Quantum bond vibrations in a C₁₂H₁₀⁻ skeleton with two six-membered rings

In a Su–Schrieffer–Heeger model without Coulomb terms, 13 π electrons in all, each of spin ½, move on 12 carbon atoms, bonded along 1–2–3–4–5–6–7–8–3, 2–12–11–10–4, 6–9. The one-electron matrix h has −t on each of the 13 bonds, and each t is the coordinate of its own untruncated oscillator, with the potential (t − 1)²/κ and the quantum ω. In units of an unstrained bond's hopping, κ = 0.6 and ω = 0.05. Enclose the ground energy E, counted from the free oscillators' zero-point energy.

Bounds are rounded outwards (lower ones down, upper ones up), and both terms of a bond's energy are rounded so as to lower it. The tables' gaps come from the printed numbers.

At t = 1, det(x + h) = x²(x² − 2)(x⁸ − 11x⁶ + 38x⁴ − 47x² + 18). The occupied Hückel levels are −2.375, −1.817, −1.414, −1.157, −0.850, 0, 0, the last singly, which before rounding give −15.225. A Lewis structure that doubles 2–12, 4–5, 6–9, 7–8, 10–11, at t = 1.6, gives E ≤ −5·2.6 = −13.

At any geometry the electrons' energy is at least −tr|X| + μ, with X = h − μ, and tr|X| ≤ tr(A + XA⁻¹X)/2 for every matrix A > 0. That is quadratic in the t's, so H lies above a set of softened harmonic oscillators. For μ = 0 and a diagonal A, each atom adds −A/2. A bond gains −ct², with c the mean of 1/A on its two atoms, and its ground energy is −c/(1 − κc) + (ω/2)(√(1 − κc) − 1).
A = 2.1, as in McClelland's bound, gives E ≥ −12·1.05 − 13(0.6667 + 0.0039) = −21.3178. Better, take A = 1.5 on the two atoms with one bond, 2 on the six atoms with two bonds and 2.4 on the four atoms with three bonds:
two bonds of type 1–3: c = 13/24, 1 − κc = 27/40, energy −0.8025 − 0.0045
three bonds of type 2–2: c = 1/2, 1 − κc = 7/10, energy −0.7143 − 0.0041
six bonds of type 2–3: c = 11/24, 1 − κc = 29/40, energy −0.6322 − 0.0038
two bonds of type 3–3: c = 5/12, 1 − κc = 3/4, energy −0.5556 − 0.0034
So E ≥ −(2·1.5 + 6·2 + 4·2.4)/2 − 2·0.807 − 3·0.7184 − 6·0.636 − 2·0.559 = −21.0032.

From above, relaxing the bonds to t = 1 + κp, with p the bond order, moves the levels to −3.17, −2.45, −1.94, −1.57, −1.23, 0, 0, at an elastic cost of 2.750. From the unrounded levels, that determinant gives E ≤ −17.964, and mixing in states with one phonon and one electron–hole pair gives E ≤ −17.986 (30 ms). The tables give upper minus lower bound relative to the upper bound's gain over Hückel, here 2.761. The choice A = |X|, with μ at the Fermi level, makes the inequality exact at one geometry, but here μ lies on the half-filled level, so |X| is singular. The first two rows are worked above, and the last bound is a separate certificate with a full matrix A.
A | E ≥ | gap
a number | −21.3178 | 121%
by number of bonds | −21.0032 | 109%
optimized (70 ms) | −18.301 | 11%

The optimized A leaves frequencies of 0.10, 0.13, 0.44, 0.53, 0.60, 0.69, 0.74, 0.75, 0.82, 0.83, 0.85, 0.86, 0.86 times ω. Against the determinant it loses 0.337, 64% of that in the potential's minimum and 36% in zero-point energy, while the phonon admixture gains 0.022. Uncertified:
bonds | relaxed t | mean t in the lower bound
1–2 | 1.43 | 1.42
2–3 | 1.26 | 1.25
2–12 | 1.30 | 1.30
3–4, 4–10 | 1.31 | 1.31
3–8 | 1.34 | 1.33
4–5 | 1.36 | 1.36
5–6 | 1.32 | 1.32
6–7 | 1.28 | 1.28
6–9, 10–11 | 1.40 | 1.40
7–8 | 1.45 | 1.45
11–12 | 1.41 | 1.40

one change | range of relaxed t | E ≥, optimized A | E ≤ | gap
ω = 0.03 | as above | −18.252 | −17.977 | 10%
ω = 0.3 | as above | −18.809 | −18.080 | 26%
ω = 0.5 | as above | −19.147 | −18.142 | 34%
ω = 1 | as above | −19.891 | −18.262 | 54%
κ = 0.1 | 1.04 to 1.07 | −15.775 | −15.684 | 20%
κ = 0.2 | 1.09 to 1.15 | −16.283 | −16.144 | 15%
κ = 0.3 | 1.13 to 1.22 | −16.787 | −16.604 | 13%
κ = 1.2 | 1.49 to 1.93 | −21.368 | −20.759 | 11%
κ = 1.5 | 1.60 to 2.18 | −22.932 | −22.150 | 11%